Lower bounds from smaller clusters, for t p π⁻ μ⁻

Four point charges move in continuous three-dimensional space, with H = Σ pᵢ²/2mᵢ + Σᵢ<ⱼ qᵢqⱼ/rᵢⱼ and ħ = 1. Particles 1 to 4 are t, p, π⁻, μ⁻, with charges +1, +1, −1, −1 and masses 26.58, 8.88, 1.321, 1 in muon masses, so that energies are in muonic hartree. Only Coulomb forces act, and nothing decays. E is the bottom of the spectrum, at zero total momentum. Labels such as 13 name groups of particles. Bound E by splitting H.

Bounds are rounded outwards (lower ones down, upper ones up), with each ν in the sums over pairs rounded down. Gaps, and percentages of them, come from the printed numbers.

If H is split into pieces, E is at least the sum of their ground energies. An attraction −g/r with kinetic energy νk²/2, where the momentum k is conjugate to the separation, has the ground energy −g²/(2ν). An isolated pair has ν = 1/mᵢ + 1/mⱼ:
attracting pairs | g | ν | energy alone
13 | 1 | 1/26.58 + 1/1.321 | −0.6292
14 | 1 | 1/26.58 + 1 | −0.4819
23 | 1 | 1/8.88 + 1/1.321 | −0.5750
24 | 1 | 1/8.88 + 1 | −0.4494

Drop the repulsions (12, 34) and divide each particle's kinetic energy equally among its attractions. Rounded down, the pairs get ν₁₃ = 0.3973; ν₁₄ = 0.5188; ν₂₃ = 0.4348; ν₂₄ = 0.5563, so E ≥ −½[1/0.3973 + 1/0.5188 + 1/0.4348 + 1/0.5563] ≥ −4.2711. Better, particle 1 gives all to 13; 2 gives all to 23; 3 gives 0.55 to 13 and 0.45 to 23; 4 gives 0.5 to 14 and 0.5 to 24. Then ν₁₃ = 0.4539; ν₁₄ = ν₂₄ = 0.5; ν₂₃ = 0.4532, and E ≥ −½[1/0.4539 + 2 × 1/0.5 + 1/0.4532] ≥ −4.2049.

At zero total momentum p₁ can be eliminated, and any combination Σcₙpₙ with cⱼ − cᵢ = 1 (and c₁ = 0) is conjugate to the separation of i and j. A semidefinite program picks
k₁₃ = 0.257p₂ + p₃ + 0.128p₄, ν₁₃ = 0.529
k₁₄ = 0.182p₂ + 0.09p₃ + p₄, ν₁₄ = 0.633
k₂₃ = −0.325p₂ + 0.675p₃ − 0.12p₄, ν₂₃ = 0.555
k₂₄ = −0.233p₂ − 0.084p₃ + 0.767p₄, ν₂₄ = 0.654
To three decimals, Σνk² is 0.15p₂² + 0.792p₃² + 1.034p₄² + 0.075p₂·p₃ + 0.075p₂·p₄ + 0.075p₃·p₄, and twice the kinetic energy is 0.15p₂² + 0.795p₃² + 1.038p₄² + 0.075p₂·p₃ + 0.075p₂·p₄ + 0.075p₃·p₄. Unrounded, the latter minus the former is positive semidefinite. So E ≥ −½[1/0.529 + 1/0.633 + 1/0.555 + 1/0.654] ≥ −3.4005.

A triple can also keep part of a repulsion. Each takes a positive part of the kinetic form, which fixes its three ν (rounded here, with their shares of the isolated values; the rest of each is spent in triples that lack that pair). Its energy is at least inf (hφ)/φ for its Hamiltonian h and any φ > 0 (Barta). Here log φ is a polynomial of 255 terms in compactified distances, and Bernstein expansions verify the infimum. With optimized shares:
134: potential −0.44/r₁₃ − 0.49/r₁₄ + 0.51/r₃₄, with ν₁₃ = 0.2691 (34%), ν₁₄ = 0.3338 (32%), ν₃₄ = 0.2768 (16%). Its pair 14 alone would have −0.3596, and the triple is above −0.36367.
234: potential −0.42/r₂₃ − 0.46/r₂₄ + 0.49/r₃₄, with ν₂₃ = 0.2744 (32%), ν₂₄ = 0.3292 (30%), ν₃₄ = 0.1385 (7.9%). Its pair 24 alone would have −0.3214, and the triple is above −0.32517.
123: potential −0.56/r₁₃ − 0.58/r₂₃ + 0.59/r₁₂, with ν₁₃ = 0.4508 (57%), ν₂₃ = 0.4902 (56%), ν₁₂ = 0.0057 (3.8%). Its pair 13 alone would have −0.3478, and the triple is above −0.39581.
124: potential −0.51/r₁₄ − 0.54/r₂₄ + 0.41/r₁₂, with ν₁₄ = 0.5825 (56%), ν₂₄ = 0.6181 (56%), ν₁₂ = 0.0022 (1.5%). Its pair 24 alone would have −0.2359, and the triple is above −0.32960.
So E ≥ −0.36367 − 0.32517 − 0.39581 − 0.32960 ≥ −1.4143.

Alternatively, keep all six forces. At each distance R of its nuclei, a hydrogen molecule's electrons lie above the clamped curve W(R), which includes 1/R and is bounded below separately. Let −ε(s) be the resulting lower bound on the nuclear motion sk²/2 + W, so that ε(0) = 1.1746. Let 3 and 4 play the molecule's electrons, with an inverse mass of at least a = 0.757, and keep only the relative motion of 1 and 2, whose inverse masses, rounded down, add up to ν = 0.15022. Scaling gives s = ν/a ≥ 0.19, and E ≥ −ε/a = −1.0633/0.757 ≥ −1.4047. Better, give a share θ of the whole potential to this molecule, with a = 0.757, and the rest to a second, of opposite charges, in which 1 and 2 play the electrons, with inverse mass b = 0.03762. What is left lets the nuclei vibrate with s = (0.15022 − 2b)/a ≥ 0.099 and (1.757 − 2a)/b ≥ 6.4. So E ≥ −1.0897θ²/a − 1.0118(1 − θ)²/b, whose maximum, near θ = 0.949, is at least −1.3664. The value ε = 1.0118 isn't set by the well, but is all that is proved about W beyond R = 170.

From above, 200 correlated Gaussians give E ≤ −1.1562, in ball arithmetic. Relative to that energy:
pieces | E ≥ | gap | seconds
pairs, equal shares | −4.2711 | 269% | –
pairs, tuned shares | −4.2049 | 264% | –
pairs, mixed momenta | −3.4005 | 194% | 0.03
triples | −1.4143 | 22% | 73
one hydrogen molecule | −1.4047 | 21% | –
two hydrogen molecules | −1.3664 | 18% | –
Thus −1.3664 ≤ E ≤ −1.1562, from the row for two hydrogen molecules. Triples close 88% of the gap that pairs leave.

The rest is uncertified. The triples' own trial energies add up to −1.4022, so up to about 4.7% of their gap comes from bounding them, and the rest from the splitting. With the repulsions dropped, the best triples would give about −3.24. In the Gaussian state the repulsion is 0.612 (12) and 0.535 (34), or 51% of the pairs' gap of 2.2443. Each triple's mean in that state exceeds its bound. The last column is the loss, relative to |E|, of the best splitting without that triple and its copies.
triple | mean | excess, over all copies | loss without it
134 | −0.27100 | 0.09267 | 17%
234 | −0.22845 | 0.09672 | 17%
123 | −0.36477 | 0.03104 | 45%
124 | −0.29204 | 0.03756 | 27%

The relaxations' optimal ⟨1/r⟩, beside the Gaussian state's:
pairs | coupling | pairs' optimum | triples' optimum | Gaussians
12 | +1 | dropped | 0.55 | 0.612
13 | −1 | 1.89 | 1.0 | 1.02
14 | −1 | 1.58 | 0.84 | 0.781
23 | −1 | 1.80 | 0.94 | 0.888
24 | −1 | 1.53 | 0.83 | 0.775
34 | +1 | dropped | 0.28 | 0.535